Raising a lower bound with dressed operators: 10 electrons in 7 orbitals of NiF(NH₃)⁺

NiF(NH₃)⁺, linear at the metal. Its heavy atoms lie along y. We keep 10 electrons in 7 localized RHF/def2-SVP orbitals, and freeze the other 36. Filled in the mean field: 1 = sp(N), 2 = d(Ni), 3 = py(F), 4 = px(F), 5 = pz(F). Empty: 6 = sd(Ni), 7 = sd′(Ni).

Let a_p and b_p remove an up and a down electron from orbital p, and E_pq = a_p†a_q + b_p†b_q. Then H = Σ h_pq E_pq + ½ Σ (pq|rs) (E_pq E_rs − δ_qr E_ps) is defined by these rounded integrals, with h_pq = h_qp and (pq|rs) = (qp|rs) = (rs|pq). Any others are set to zero. That can drop small repulsion integrals, apart from their mean field, which we add to h. With that and the rounding, this H is only a model of the active space. Energies are in millihartree.
h11 = −3263, h22 = −4430, h33 = −5533, h44 = −5485, h55 = −5485, h66 = −3472, h77 = −4063, h13 = 21, h16 = 100, h17 = −246, h36 = −79, h37 = −262, h67 = 695
(11|11) = 679, (11|22) = 336, (11|33) = 177, (11|44) = 167, (11|55) = 167, (11|66) = 288, (11|77) = 352, (22|22) = 1010, (22|33) = 340, (22|44) = 300, (22|55) = 300, (22|66) = 552, (22|77) = 691, (33|33) = 807, (33|44) = 748, (33|55) = 748, (33|66) = 291, (33|77) = 388, (44|44) = 858, (44|55) = 774, (44|66) = 272, (44|77) = 356, (55|55) = 858, (55|66) = 272, (55|77) = 356, (66|66) = 407, (66|77) = 457, (77|77) = 590
(13|13) = 2, (16|16) = 8, (17|17) = 45, (23|23) = 2, (26|26) = 21, (27|27) = 29, (34|34) = 42, (35|35) = 42, (36|36) = 8, (37|37) = 63, (45|45) = 42, (46|46) = 3, (47|47) = 9, (56|56) = 3, (57|57) = 9, (67|67) = 113
(11|13) = −4, (11|16) = −42, (11|17) = −83, (11|36) = 12, (11|37) = −40, (11|67) = −28, (22|13) = −22, (22|16) = −22, (22|17) = 80, (22|36) = 51, (22|37) = −113, (22|67) = −250, (33|13) = 12, (33|16) = −4, (33|17) = 34, (33|36) = −7, (33|37) = 115, (33|67) = −40, (44|13) = 13, (44|16) = −2, (44|17) = 29, (44|36) = −11, (44|37) = 114, (44|67) = −19, (55|13) = 13, (55|16) = −2, (55|17) = 29, (55|36) = −11, (55|37) = 114, (55|67) = −19, (66|13) = −12, (66|16) = −9, (66|17) = 41, (66|36) = 24, (66|37) = −57, (66|67) = −121, (77|13) = −15, (77|16) = −26, (77|17) = 48, (77|36) = 40, (77|37) = −64, (77|67) = −187
(12|27) = 4, (13|17) = −5, (13|36) = −3, (13|37) = 9, (13|67) = 9, (16|17) = 10, (16|36) = −3, (16|37) = 6, (16|67) = 12, (17|36) = 6, (17|37) = −9, (17|67) = −35, (23|26) = 3, (23|27) = −6, (26|27) = −17, (34|46) = −3, (34|47) = 8, (35|56) = −3, (35|57) = 8, (36|37) = −12, (36|67) = −26, (37|67) = 48, (46|47) = 2, (56|57) = 2

E₀ is the lowest energy of this finite-basis H for 10 electrons with total spin 0. ⟨H⟩ is linear in the moments γ_pq = ⟨E_pq⟩ and Γ(pq|rs) = ⟨E_pq E_rs⟩ − δ_qr γ_ps, the spin-free one- and two-electron reduced density matrices (RDMs). As H is real, we can take the state to be real, with γ_pq = γ_qp and Γ(pq|rs) = Γ(rs|pq) = Γ(qp|sr). Minimizing ⟨H⟩ over all values of the moments that meet a chosen set of necessary conditions is a semidefinite program, and gives a lower bound (the variational 2-RDM method, or bootstrap).

Our operators are the excitations E_pq, the triplet excitations M_pq = √6 b_p†a_q, the singlet pairs S_pq = b_q a_p + b_p a_q, the triplet pairs T_pq = √6 a_q a_p, the hole pairs S† and T†, and c_p = √2 a_p and c†. The square roots only clear fractions. Averaging a state over all directions of its spin leaves γ and Γ unchanged, so we always do so, for trial states too. Then γ and Γ determine the averages of our operators' products. Normal ordering gives
⟨E_pq†E_rs⟩ = δ_pr γ_qs + Γ(qp|rs)
⟨S_pq†S_rs⟩ = Γ(pr|qs) + Γ(ps|qr)

The N-representability conditions that we impose are:
- Sum rules, two for the number of electrons and one for the total spin: Σ γ_pp = 10, Σ_r Γ(pq|rr) = 9γ_pq and Σ_r Γ(pr|rq) = −3γ_pq.
- Box bounds: 0 ≤ γ_pp ≤ 2, 0 ≤ Γ(pp|qq) ≤ 4, and any other γ is within ±1 and Γ within ±2.
- ⟨A†A⟩ ≥ 0 for each single operator A above.
- The square O†O has ⟨O†O⟩ ≥ 0 for every real combination O of the operators in a chosen basis, so that their moment matrix ⟨A†B⟩ is positive semidefinite. It has a block for each type of operator, and the constant 1 counts as type E. Complete blocks give the P (S, T), Q (S†, T†) and G (E, M) conditions.

This H is small enough to diagonalize, so we do that first. To make a trial state, we take the main kets of the exact lowest state, and optimize and round their amplitudes. This trial state, which we don't normalize, gives an upper bound. In its kets, pq creates the singlet pair a_p†b_q† + a_q†b_p†, and pp creates a_p†b_p†.
ψ = 200|11 22 33 44 55⟩ − 32|11 33 44 55 66⟩ + 27|11 33 44 55 67⟩ − 23|11 33 44 55 77⟩ − 8|11 22 44 55 77⟩ − 5|22 33 44 55 77⟩ − 2|11 22 37 44 55⟩ + 2|11 36 44 55 77⟩ + 2|11 37 44 55 66⟩ − 2|22 33 44 55 67⟩ + |11 22 44 55 67⟩ + |11 44 55 66 77⟩ + |13 22 44 55 67⟩ − |13 22 44 55 77⟩ + |33 44 55 66 77⟩
Its energy is U ≈ −28227.101, and its correlation energy, counted from its first ket, is 15.1. The orbitals hold 2.00, 1.86, 2.00, 2.00, 2.00, 0.08 and 0.06 electrons. By the gap we mean U minus the lower bound, and by a gain or loss a rise or fall of the lower bound. We also solve with complete blocks beforehand, and use that bound and E₀ to judge our progress and decide when to stop.

We start with these operators in the basis:
Complete blocks: S†, T†
The bound is then −28661.

The solver's cost grows with the size of the moment matrix, so here we add dressed operators: fixed combinations of up to 4 terms, each of which takes only one row. To find candidates, we take the matrix that each block would have if it were complete, as 1 − θ times its value at the minimizer plus θ times its value in ψ. We search it for small submatrices with a negative eigenvalue, and round the lowest eigenvectors of the most promising. There are three ways to use each: imposing only its own square, adding it to the basis as one operator, so that it can mix with the others in its block, and adding each of its terms separately. Each way includes the one before. At each step we try each candidate as one operator, and keep the one that gains most. Afterwards we compare the three ways for the winner and a random sample of the others. Choices are made before rounding, and ties or very near ties are broken arbitrarily. Gains, losses and computed bounds follow from the rounded gaps, so a very small gain or loss shows as zero. Moments, matrix entries, weights and other diagnostics are each rounded from unrounded values, so they can disagree in the last digits, or show as zero when small. Numbers are computed in floating point unless they are called proved. Proved bounds are rounded outwards, and the windows between them come from the printed numbers, as do percentages. By the minimizer we mean the optimal moments, taken near their analytic centre if they aren't unique.

The dual solution is a certificate: it writes ⟨H⟩ as the bound plus nonnegative terms, such as weighted squares. A term's slack is its value in ψ, so the slacks add up to the gap and show where the bound, or ψ, falls short. In a tight certificate, an operator's square can therefore have a large weight only if the operator nearly annihilates ψ. A certificate's split into squares isn't unique, so squares that we quote in different places can come from different splits. If a square averages to −v at the minimizer, forcing it up to zero should raise the bound by about kv²/2, where k is its stiffness. A new operator often gains more than that, since it allows other squares too. One extra solve gives the stiffness of every square: 1/k = gᵀ(∇²Φ)⁻¹g, where g is the gradient of that average with respect to the independent moments, and Φ = −μ Σ log det is the interior-point solver's barrier, summed over the blocks and scalar inequalities, at the central path's point with μ = gap/200.

Step 1. The gap is 434. We try 7 candidates, and show 5.
The minimizer has Γ(67|67) = −1.94 (0.03 in ψ; coefficient 113 in ⟨H⟩, counting every term with this moment), Γ(66|66) = 0.01 and Γ(77|77) = 0.01. For O = S66 + S77,
⟨O†O⟩ = 2Γ(66|66) + 2Γ(77|77) + 4Γ(67|67) = 0.02 + 0.02 − 7.76 = −7.72, against 0.29 in ψ.
θ | O | ⟨O†O⟩ | in ψ | k | kv²/2 | gain from its square | as one operator | as separate terms
0 | E67 + E76 + 0.7 E66 − 0.7 E77 | −11 | 0.3 | 5.9 | 357 | 89 | 89 | 169
0 | E67 + E76 + 0.9 E66 | −8.8 | 0.12 | 7.6 | 294 | 146 | 146 | 166
0 | M67 − M76 | −11 | 0.4 | 4.3 | 260 | 66 | 66 | 68
0.7 | M76 − 0.7 M66 + 0.7 M77 | −11 | <0.1 | 3.7 | 224 | 61 | 61 | 63
0 | S66 + S77 | −7.7 | 0.29 | 15 | 445 | 118 | 118 | 118
We keep E67 + E76 + 0.9 E66. The operator E66 + 1.1 E67 takes an electron from the combination of orbitals φ6 + 1.1φ7 (where φ_p is orbital p), which holds only 0.003 electrons. So its square averages to only 0.0076 in ψ, against 0.13 for E66 alone.

Step 2. The gap is 287.7. We try 12 candidates, and show 5.
Terms with most slack, taking at most one from each block: the square of S66† + 0.62 S77† − 0.29 S37† + 0.21 S17† + … with weight 26 has 143; 20Γ(22|22) has 37.
The minimizer has Γ(22|22) = 0 (1.86 in ψ), Γ(22|67) = 0.70 (0.00 in ψ; coefficient −500 in ⟨H⟩), γ22 = 1.00 (1.86 in ψ), γ44 = 1.86, γ77 = 0.45, Γ(22|44) = 1.77, Γ(44|44) = 1.72, Γ(44|67) = −0.62 and Γ(67|76) = −0.23. For O = E67 − 0.9 E22 + 0.5 E44,
⟨O†O⟩ = [γ77 + Γ(67|76)] + 0.81[γ22 + Γ(22|22)] + 0.25[γ44 + Γ(44|44)] − 1.8Γ(22|67) + Γ(44|67) − 0.9Γ(22|44) = 0.22 + 0.81 + 0.90 − 1.26 − 0.62 − 1.59 = −1.54, against 0.62 in ψ.
θ | O | ⟨O†O⟩ | in ψ | k | kv²/2 | gain from its square | as one operator | as separate terms
0 | E22 − E67 − 0.7 E76 − 0.6 E33 | −3.8 | 0.62 | 36 | 260 | 106.4 | 155.1 | 171.5
0.7 | E67 − 0.7 E22 + 0.6 E33 | −1.4 | 0.07 | 130 | 127 | 60.9 | 121.0 | 156.0
0 | E67 − 0.9 E22 + 0.5 E44 | −1.5 | 0.62 | 99 | 111 | 59.7 | 145.3 | 149.8
0.7 | M27 + 0.8 M26 + 0.4 M23 | −4.5 | 0.05 | 5.4 | 55 | 34.8 | 34.8 | 36.2
0.7 | S77 + 0.9 S67 + 0.7 S66 + 0.4 S36 | −3.1 | 0.07 | 17 | 82 | 40.2 | 40.2 | 56.2
We keep E22 − E67 − 0.7 E76 − 0.6 E33. To see why E22 and E33 go together, note that E22|11 22 33 44 55⟩ = E33|11 22 33 44 55⟩. So this ket of ψ is annihilated by E22 − E33. Its square averages to 0.29 in ψ, against 3.7 for E22 alone.

Step 3. The gap is 132.6. We try 12 candidates, and show 5.
Slack in each block or other part of the certificate, leaving out any that rounds to zero: single operators 1, E 22, S† 106, T† 4.
Terms with most slack: the square of S36† − 0.69 S16† + 0.55 S77† − 0.47 S67† + … with weight 41 has 65; the square of E67 + 0.81 E76 − 0.65 E22 + 0.39 E33 + … with weight 75 has 22.
The minimizer has Γ(67|77) = 0.71 (−0.03 in ψ; coefficient −374 in ⟨H⟩). For A = E77, B = E67, C = E76 and D = E73,
⟨A†A⟩ = γ77 + Γ(77|77) = 0.27
⟨A†B⟩ = Γ(67|77) = 0.71, ⟨B†B⟩ = γ77 + Γ(67|76) = 0.28
⟨A†C⟩ = γ67 + Γ(67|77) = 0.66, ⟨B†C⟩ = Γ(67|67) = −0.35, ⟨C†C⟩ = γ66 + Γ(67|76) = 1.31
⟨A†D⟩ = γ37 + Γ(37|77) = 0.36, ⟨B†D⟩ = Γ(37|67) = −0.45, ⟨C†D⟩ = γ36 + Γ(37|76) = −0.15, ⟨D†D⟩ = γ33 + Γ(37|73) = 1.70
So O = A − 0.9B − 0.5C − 0.3D has ⟨O†O⟩ = −1.8, against 0.57 in ψ.
θ | O | ⟨O†O⟩ | in ψ | k | kv²/2 | gain from its square | as one operator | as separate terms
0 | E77 − 0.9 E67 − 0.5 E76 − 0.3 E73 | −1.8 | 0.57 | 8.7 | 14 | 5.8 | 13.1 | 41.6
0.7 | E67 − 0.9 E77 − 0.6 E22 + 0.6 E55 | −1.6 | 0.03 | 46 | 59 | 19.3 | 33.0 | 54.2
0.7 | E67 − E77 + 0.4 E66 | −1.1 | 0.15 | 30 | 18 | 8.7 | 23.1 | 28.3
0 | E77 − 0.9 E67 − 0.5 E76 − 0.3 E55 | −1.8 | 0.55 | 15 | 24 | 7.7 | 14.2 | 50.1
0 | M67 + 0.9 M77 | −3.5 | 0.33 | 6.9 | 42 | 16.7 | 16.7 | 19.2
We keep E67 − 0.9 E77 − 0.6 E22 + 0.6 E55. Note that E22|11 22 33 44 55⟩ = E55|11 22 33 44 55⟩. So this ket of ψ is annihilated by E22 − E55. Its square averages to 0.28 in ψ, against 3.7 for E22 alone.

Step 4. The gap is 99.6. We try 8 candidates, and show 5.
The minimizer has Γ(37|67) = −0.57 (0.00 in ψ; coefficient 96 in ⟨H⟩) and Γ(37|44) = −0.43 (−0.05 in ψ; coefficient 228 in ⟨H⟩). For A = E37, B = E76, C = E22 and D = E44,
⟨A†A⟩ = γ77 + Γ(37|73) = 0.09
⟨A†B⟩ = Γ(37|67) = −0.57, ⟨B†B⟩ = γ66 + Γ(67|76) = 0.77
⟨A†C⟩ = Γ(22|37) = −0.10, ⟨B†C⟩ = Γ(22|67) = 0.04, ⟨C†C⟩ = γ22 + Γ(22|22) = 2.50
⟨A†D⟩ = Γ(37|44) = −0.43, ⟨B†D⟩ = Γ(44|67) = −0.58, ⟨C†D⟩ = Γ(22|44) = 2.88, ⟨D†D⟩ = γ44 + Γ(44|44) = 3.82
So O = A + 0.7B − 0.5C + 0.5D has ⟨O†O⟩ = −1.0, against 0.03 in ψ.
θ | O | ⟨O†O⟩ | in ψ | k | kv²/2 | gain from its square | as one operator | as separate terms
0 | E37 + 0.7 E76 − 0.5 E22 + 0.5 E44 | −1.0 | 0.03 | 59 | 30 | 22.6 | 48.9 | 63.3
0 | E37 + 0.8 E76 + 0.7 E77 | −0.82 | 0.016 | 35 | 12 | 9.3 | 28.4 | 46.6
0 | M37 − 0.7 M76 | −1.4 | 0.09 | 11 | 11 | 5.3 | 5.3 | 5.4
0.7 | M37 − 0.7 M67 − 0.6 M76 | −2.4 | 0.02 | 7.8 | 22 | 5.1 | 5.1 | 11.6
0 | S77 + 0.7 S36 + 0.5 S37 + 0.5 S67 | −2.1 | 0.03 | 14 | 31 | 22.1 | 22.1 | 25.2
We keep E37 + 0.7 E76 − 0.5 E22 + 0.5 E44. Note that E22|11 22 33 44 55⟩ = E44|11 22 33 44 55⟩. So this ket of ψ is annihilated by E22 − E44. Its square averages to 0.28 in ψ, against 3.7 for E22 alone.

Step 5. The gap is 50.7. We try 13 candidates, and show 5.
Terms with most slack: the square of S17† + 0.97 S36† − 0.7 S37† − 0.56 S67† + … with weight 27 has 19; the square of E22 − 0.92 E67 − 0.83 E76 − 0.71 E37 + … with weight 73 has 8.
The minimizer has Γ(17|67) = 0.26 (0.00 in ψ; coefficient −70 in ⟨H⟩) and Γ(37|77) = −0.12 (0.00 in ψ; coefficient −128 in ⟨H⟩). For A = S77, B = S16, C = S37 and D = S22,
⟨A†A⟩ = 2Γ(77|77) = 0
⟨A†B⟩ = 2Γ(17|67) = 0.51, ⟨B†B⟩ = Γ(11|66) + Γ(16|61) = 0.41
⟨A†C⟩ = 2Γ(37|77) = −0.25, ⟨B†C⟩ = Γ(13|67) + Γ(17|63) = −0.03, ⟨C†C⟩ = Γ(33|77) + Γ(37|73) = 0.12
⟨A†D⟩ = 2Γ(27|27) = −0.75, ⟨B†D⟩ = 2Γ(12|62) = −0.09, ⟨C†D⟩ = 2Γ(23|27) = −0.10, ⟨D†D⟩ = 2Γ(22|22) = 2.93
So O = A − 0.5B + 0.4C + 0.2D has ⟨O†O⟩ = −0.76, against 0.063 in ψ.
θ | O | ⟨O†O⟩ | in ψ | k | kv²/2 | gain from its square | as one operator | as separate terms
0 | E17 − 0.8 E76 − 0.8 E77 | −0.42 | 0.010 | 65 | 5.7 | 6.6 | 20.2 | 29.7
0.7 | E17 − 0.9 E77 − 0.8 E76 − 0.3 E67 | −0.54 | 0.019 | 28 | 4.1 | 6.9 | 19.6 | 29.8
0 | M36 + M67 + 0.9 M17 + 0.7 M76 | −2.8 | 0.02 | 1.8 | 7.1 | 6.7 | 6.7 | 16.2
0 | S77 − 0.5 S16 + 0.4 S37 + 0.2 S22 | −0.76 | 0.063 | 21 | 6.1 | 6.4 | 6.4 | 6.5
0 | S77 − 0.7 S16 | −0.52 | 0.10 | 24 | 3.2 | 3.4 | 3.4 | 3.5
We keep E17 − 0.8 E76 − 0.8 E77. The operator E77 + 0.9 E76 takes an electron from the combination of orbitals φ7 + 0.9φ6, which holds only 0.003 electrons. So its square averages to only 0.010 in ψ, against 0.093 for E77 alone.

Step 6. The gap is 30.5. We try 11 candidates, and show 5.
The minimizer has γ67 = −0.28 (−0.07 in ψ; coefficient 1390 in ⟨H⟩), Γ(66|67) = −0.25 (−0.04 in ψ; coefficient −242 in ⟨H⟩), Γ(36|76) = 0.18 (0.00 in ψ; coefficient −52 in ⟨H⟩), γ66 = 0.49, γ77 = 0.20, Γ(36|63) = −0.40, Γ(36|66) = 0.12, Γ(66|66) = 0 and Γ(67|76) = 0.16. For O = E67 + 0.9 E66 − 0.8 E36,
⟨O†O⟩ = [γ77 + Γ(67|76)] + 0.81[γ66 + Γ(66|66)] + 0.64[γ66 + Γ(36|63)] + 1.8[γ67 + Γ(66|67)] − 1.6Γ(36|76) − 1.44Γ(36|66) = 0.36 + 0.40 + 0.06 − 0.95 − 0.29 − 0.17 = −0.59, against 0.007 in ψ.
θ | O | ⟨O†O⟩ | in ψ | k | kv²/2 | gain from its square | as one operator | as separate terms
0 | E67 + 0.9 E66 − 0.8 E36 | −0.59 | 0.007 | 48 | 8.4 | 9.9 | 20.5 | 21.2
0 | M67 + 0.8 M36 + 0.5 M76 | −1.3 | 0.02 | 7.8 | 6.6 | 6.2 | 6.2 | 6.7
0 | S66 + 0.7 S67 | −0.52 | 0.017 | 24 | 3.2 | 3.6 | 3.6 | 3.8
0.7 | S66 + 0.7 S67 − 0.6 S36 − 0.6 S37 | −1.4 | 0.02 | 16 | 16 | 12.8 | 12.8 | 14.4
0.7 | S66 + 0.8 S67 | −0.56 | 0.011 | 21 | 3.3 | 3.8 | 3.8 | 3.8
We keep E67 + 0.9 E66 − 0.8 E36. The operator E67 + 0.9 E66 takes an electron from the combination of orbitals φ7 + 0.9φ6, which holds only 0.003 electrons. So its square averages to only 0.0061 in ψ, against 0.10 for E67 alone.

Step 7. The gap is 9.98. We try 12 candidates, and show 6.
Terms with most slack: the square of S33† + 0.68 S11† − 0.52 S13† + 0.44 S22† + … with weight 66 has 3.5; the square of E67 − 0.85 E22 + 0.68 E37 + 0.59 E76 + … with weight 89 has 1.2; the square of T26† − 0.53 T27† − 0.45 T12† − 0.24 T23† with weight 34 has 0.7.
The minimizer has Γ(16|76) = −0.103 (0.00 in ψ; coefficient 24 in ⟨H⟩), Γ(16|61) = −0.14 (−0.08 in ψ; coefficient 8 in ⟨H⟩), γ66 = 0.15, γ67 = −0.09, γ77 = 0.07, Γ(16|66) = −0.02, Γ(66|66) = 0.08, Γ(66|67) = −0.05 and Γ(67|76) = 0.05. For O = E16 + 0.8 E67 + 0.4 E66,
⟨O†O⟩ = [γ66 + Γ(16|61)] + 0.64[γ77 + Γ(67|76)] + 0.16[γ66 + Γ(66|66)] + 1.6Γ(16|76) + 0.8Γ(16|66) + 0.64[γ67 + Γ(66|67)] = 0.010 + 0.077 + 0.037 − 0.165 − 0.016 − 0.090 = −0.147, against 0.013 in ψ.
θ | O | ⟨O†O⟩ | in ψ | k | kv²/2 | gain from its square | as one operator | as separate terms
0 | E16 + 0.8 E67 + 0.4 E66 + 0.3 E76 | −0.18 | 0.031 | 91 | 1.5 | 1.35 | 1.67 | 2.55
0.7 | E16 + 0.7 E67 + 0.5 E66 | −0.13 | 0.004 | 130 | 1.1 | 1.06 | 1.48 | 2.55
0 | E16 + 0.8 E67 + 0.4 E66 | −0.15 | 0.013 | 110 | 1.2 | 0.97 | 1.52 | 2.55
0.7 | M16 − 0.9 M67 − 0.4 M66 | −0.61 | 0.026 | 9.1 | 1.7 | 1.42 | 1.42 | 1.61
0.7 | M16 − 0.8 M67 | −0.47 | 0.057 | 10 | 1.1 | 1.06 | 1.06 | 1.09
0.7 | S77 + 0.15 S22 | −0.14 | 0.014 | 110 | 1.1 | 1.29 | 1.29 | 1.29
We keep E16 + 0.8 E67 + 0.4 E66 + 0.3 E76. Since E16 puts an electron into the nearly full sp(N), it nearly annihilates ψ, and its square averages to only 0.0003 there.

Step 8. The gap is 8.31. We try 11 candidates, and show 5.
The minimizer has Γ(27|27) = −0.40 (−0.21 in ψ; coefficient 29 in ⟨H⟩), Γ(22|22) = 1.80 and Γ(77|77) = 0.02. For O = S77 + 0.2 S22,
⟨O†O⟩ = 2Γ(77|77) + 0.08Γ(22|22) + 0.8Γ(27|27) = 0.040 + 0.144 − 0.320 = −0.136, against 0.037 in ψ.
θ | O | ⟨O†O⟩ | in ψ | k | kv²/2 | gain from its square | as one operator | as separate terms
0.7 | E27 + 0.15 E72 − 0.13 E62 | −0.033 | 0.0030 | 540 | 0.29 | 0.45 | 0.45 | 0.51
0 | M22 − 0.9 M37 − 0.5 M36 − 0.4 M66 | −0.31 | 0.021 | 6.0 | 0.29 | 0.40 | 0.40 | 0.57
0 | M22 − 0.8 M37 | −0.15 | 0.006 | 28 | 0.32 | 0.44 | 0.44 | 0.47
0 | S77 + 0.2 S22 | −0.14 | 0.037 | 87 | 0.85 | 1.14 | 1.14 | 1.29
0.7 | S77 + 0.5 S66 + 0.2 S22 | −0.22 | 0.010 | 38 | 0.92 | 1.43 | 1.43 | 1.60
We keep S77 + 0.5 S66 + 0.2 S22. Note that S77|11 33 44 55 77⟩ = S22|11 22 33 44 55⟩. These kets have amplitudes −23 and 200 in ψ, so they cancel in S77 + 0.12 S22. Its square averages to 0.010 in ψ, against 0.058 for S77 alone.

Step 9. The gap is 6.88. We try 12 candidates, and show 5.
Terms with most slack: the square of S33† + 0.65 S11† − 0.57 S13† + 0.28 S37† + … with weight 99 has 2.5; the square of E67 − 0.77 E22 + 0.52 E37 + 0.51 E55 + … with weight 102 has 1.1.
The minimizer has Γ(27|27) = −0.328 (−0.21 in ψ; coefficient 29 in ⟨H⟩), Γ(22|22) = 1.79, Γ(23|23) = 0.04, Γ(33|33) = 1.98, Γ(37|37) = −0.14 and Γ(77|77) = 0.048. For O = S77 + 0.2 S22 + 0.1 S33,
⟨O†O⟩ = 2Γ(77|77) + 0.08Γ(22|22) + 0.02Γ(33|33) + 0.8Γ(27|27) + 0.4Γ(37|37) + 0.08Γ(23|23) = 0.096 + 0.143 + 0.040 − 0.262 − 0.056 + 0.003 = −0.036, against 0.047 in ψ.
θ | O | ⟨O†O⟩ | in ψ | k | kv²/2 | gain from its square | as one operator | as separate terms
0 | E27 + 0.4 E23 + 0.2 E72 − 0.1 E62 | −0.047 | 0.034 | 260 | 0.29 | 0.47 | 0.47 | 0.70
0.7 | E27 + 0.2 E23 − 0.14 E62 + 0.13 E72 | −0.036 | 0.0044 | 580 | 0.38 | 0.59 | 0.59 | 0.70
0.7 | M22 − 0.8 M36 − 0.8 M37 + 0.4 M67 | −0.34 | 0.019 | 8.5 | 0.49 | 0.68 | 0.68 | 0.69
0 | S77 + 0.2 S22 + 0.1 S33 | −0.036 | 0.047 | 110 | 0.07 | 0.13 | 0.40 | 0.41
0.7 | S77 + 0.13 S22 + 0.05 S33 + 0.03 S11 | −0.039 | 0.0034 | 170 | 0.13 | 0.28 | 0.37 | 0.53
We keep M22 − 0.8 M36 − 0.8 M37 + 0.4 M67. Since M67 takes an electron from the nearly empty sd′(Ni), it nearly annihilates ψ, and its square averages to only 0.087 there.

Step 10. The gap is 6.20. We try 14 candidates, and show 5.
Slack by part: single operators 0.1, E 1.8, M 0.1, S 0.1, S† 3.6, T† 0.5.
The minimizer has Γ(27|27) = −0.315 (−0.21 in ψ; coefficient 29 in ⟨H⟩), Γ(37|37) = −0.14 (−0.08 in ψ; coefficient 63 in ⟨H⟩), Γ(22|22) = 1.80, Γ(23|23) = 0.03, Γ(33|33) = 1.99 and Γ(77|77) = 0.043. For O = S77 + 0.2 S22 + 0.1 S33,
⟨O†O⟩ = 2Γ(77|77) + 0.08Γ(22|22) + 0.02Γ(33|33) + 0.8Γ(27|27) + 0.4Γ(37|37) + 0.08Γ(23|23) = 0.086 + 0.144 + 0.040 − 0.252 − 0.056 + 0.002 = −0.036, against 0.047 in ψ.
θ | O | ⟨O†O⟩ | in ψ | k | kv²/2 | gain from its square | as one operator | as separate terms
0 | E27 + 0.2 E72 − 0.14 E62 | −0.019 | 0.014 | 420 | 0.08 | 0.09 | 0.09 | 0.13
0.7 | E27 − 0.14 E62 + 0.13 E72 + 0.1 E23 | −0.022 | 0.0014 | 680 | 0.16 | 0.20 | 0.20 | 0.26
0 | M36 + M77 − 0.9 M67 | −0.16 | 0.016 | 5.5 | 0.07 | 0.13 | 0.13 | 0.19
0 | S77 + 0.2 S22 + 0.1 S33 | −0.036 | 0.047 | 110 | 0.07 | 0.11 | 0.38 | 0.41
0 | S77 + 0.2 S22 − 0.2 S36 + 0.1 S33 | −0.048 | 0.048 | 90 | 0.10 | 0.20 | 0.47 | 0.54
We keep S77 + 0.2 S22 − 0.2 S36 + 0.1 S33.

Step 11. The gap is 5.73. We try 15 candidates, and show 5.
The minimizer has Γ(17|17) = −0.092 (−0.05 in ψ; coefficient 45 in ⟨H⟩), Γ(17|71) = −0.0664 (−0.062 in ψ; coefficient 45 in ⟨H⟩), γ11 = 1.99 and γ77 = 0.0685. For O = E17 + 0.05 E71,
⟨O†O⟩ = [γ77 + Γ(17|71)] + 0.0025[γ11 + Γ(17|71)] + 0.1Γ(17|17) = 0.0021 + 0.0048 − 0.0092 = −0.0023, against 0.0015 in ψ.
θ | O | ⟨O†O⟩ | in ψ | k | kv²/2 | gain from its square | as one operator | as separate terms
0 | E37 − 0.3 E67 + 0.1 E73 | −0.010 | 0.013 | 590 | 0.03 | 0.06 | 0.72 | 1.44
0.7 | E36 + 0.5 E67 + 0.4 E66 − 0.2 E76 | −0.017 | 0.0035 | 110 | 0.02 | 0.05 | 0.32 | 0.35
0 | E17 + 0.05 E71 | −0.0023 | 0.0015 | 10000 | 0.03 | 0.05 | 0.25 | 0.56
0 | S67 + 0.4 S66 + 0.2 S16 − 0.1 S22 | −0.022 | 0.0075 | 130 | 0.03 | 0.07 | 0.10 | 0.23
0.7 | S67 − 0.5 S37 − 0.4 S36 − 0.14 S22 | −0.026 | 0.0021 | 150 | 0.05 | 0.15 | 0.15 | 0.49
We keep E37 − 0.3 E67 + 0.1 E73.

Step 12. The gap is 5.01. We try 14 candidates, and show 6.
Terms with most slack: the square of S33† + 0.86 S11† − 0.68 S13† + 0.35 S37† + … with weight 88 has 1.6; the square of E67 − 0.78 E22 + 0.47 E55 + 0.43 E37 + … with weight 100 has 1.1.
The minimizer has γ37 = −0.049 (−0.023 in ψ; coefficient −524 in ⟨H⟩) and Γ(27|27) = −0.248 (−0.213 in ψ; coefficient 29 in ⟨H⟩). For A = E27, B = E23, C = E62 and D = E72,
⟨A†A⟩ = γ77 + Γ(27|72) = 0.056
⟨A†B⟩ = γ37 + Γ(23|72) = −0.027, ⟨B†B⟩ = γ33 + Γ(23|32) = 0.13
⟨A†C⟩ = Γ(26|27) = 0.250, ⟨B†C⟩ = Γ(23|26) = 0.01, ⟨C†C⟩ = γ22 + Γ(26|62) = 1.86
⟨A†D⟩ = Γ(27|27) = −0.248, ⟨B†D⟩ = Γ(23|27) = −0.01, ⟨C†D⟩ = Γ(26|72) = 0.01, ⟨D†D⟩ = γ22 + Γ(27|72) = 1.84
So O = A + 0.2B − 0.13C + 0.1D has ⟨O†O⟩ = −0.016, against 0.0044 in ψ.
θ | O | ⟨O†O⟩ | in ψ | k | kv²/2 | gain from its square | as one operator | as separate terms
0 | E27 + 0.2 E23 − 0.13 E62 + 0.1 E72 | −0.016 | 0.0044 | 780 | 0.10 | 0.11 | 0.11 | 0.13
0.7 | E27 − 0.13 E62 + 0.12 E72 | −0.011 | 0.0008 | 900 | 0.05 | 0.06 | 0.06 | 0.06
0 | E67 − 0.8 E22 + 0.8 E33 + 0.6 E76 | −0.022 | 0.012 | 370 | 0.09 | 0.13 | 0.53 | 0.87
0.7 | M17 + 0.7 M22 − 0.03 M71 | −0.022 | 0.0011 | 52 | 0.01 | 0.03 | 0.07 | 0.13
0 | M67 − M77 + 0.9 M16 + 0.9 M22 | −0.11 | 0.018 | 8.8 | 0.05 | 0.12 | 0.17 | 0.22
0 | S67 − 0.7 S77 − 0.2 S22 − 0.06 S33 | −0.023 | 0.0076 | 48 | 0.01 | 0.02 | 0.03 | 0.10
We keep E67 − 0.8 E22 + 0.8 E33 + 0.6 E76.

With 12 dressed operators, the bound is −28231.58 and the gap is 4.48. We stop here to keep the program small. The operators' squares alone would leave a gap of 90.9, and their separate terms (22 operators) would leave 3.90.
For comparison, a greedy search with up to 12 plain operators picks these, with the gap after each: S66 and S67 → 309; S77 → 244.8; E22, E55, E67 and E76 → 114.1; E37 → 73.0; E77 → 41.2; E17 → 30.4; E36 → 19.18; E44 → 9.56.

Completing every block, which gives all of P, Q and G, would leave a gap of 1.963. Adding the T1 and T2 conditions as well, ⟨O†O + OO†⟩ ≥ 0 for every cubic O, would leave 0.296.

The sum-of-squares certificate for the conditions that we chose, rounded to rational numbers and verified in exact arithmetic, proves E₀ ≥ −28231.59. These are some of its main squares:
weight | operator | slack
240 | S11† − 0.26 S17† − 0.06 S16† + 0.05 S77† + … | 0.52
217 | S33† + 0.37 S37† − 0.07 S36† + 0.05 S77† + … | 0.44
175 | S13† − 0.04 S16† + 0.03 S67† + 0.03 S36† + … | 0.42
81 | E37 − 0.94 E22 + 0.93 E67 − 0.67 E17 + … | 0.69
37 | T26† − 0.75 T27† − 0.06 T23† − 0.06 T12† | 0.08
1.7 | S27† − 0.99 S26† | 0.003

With the trial state, we have proved −28231.59 ≤ E₀ ≤ −28227.10, a window of 4.49, or 30% of ψ's correlation energy. Our earlier diagonalization gave E₀ ≈ −28227.39, so the lower bound is off by 4.20 and the upper by 0.29.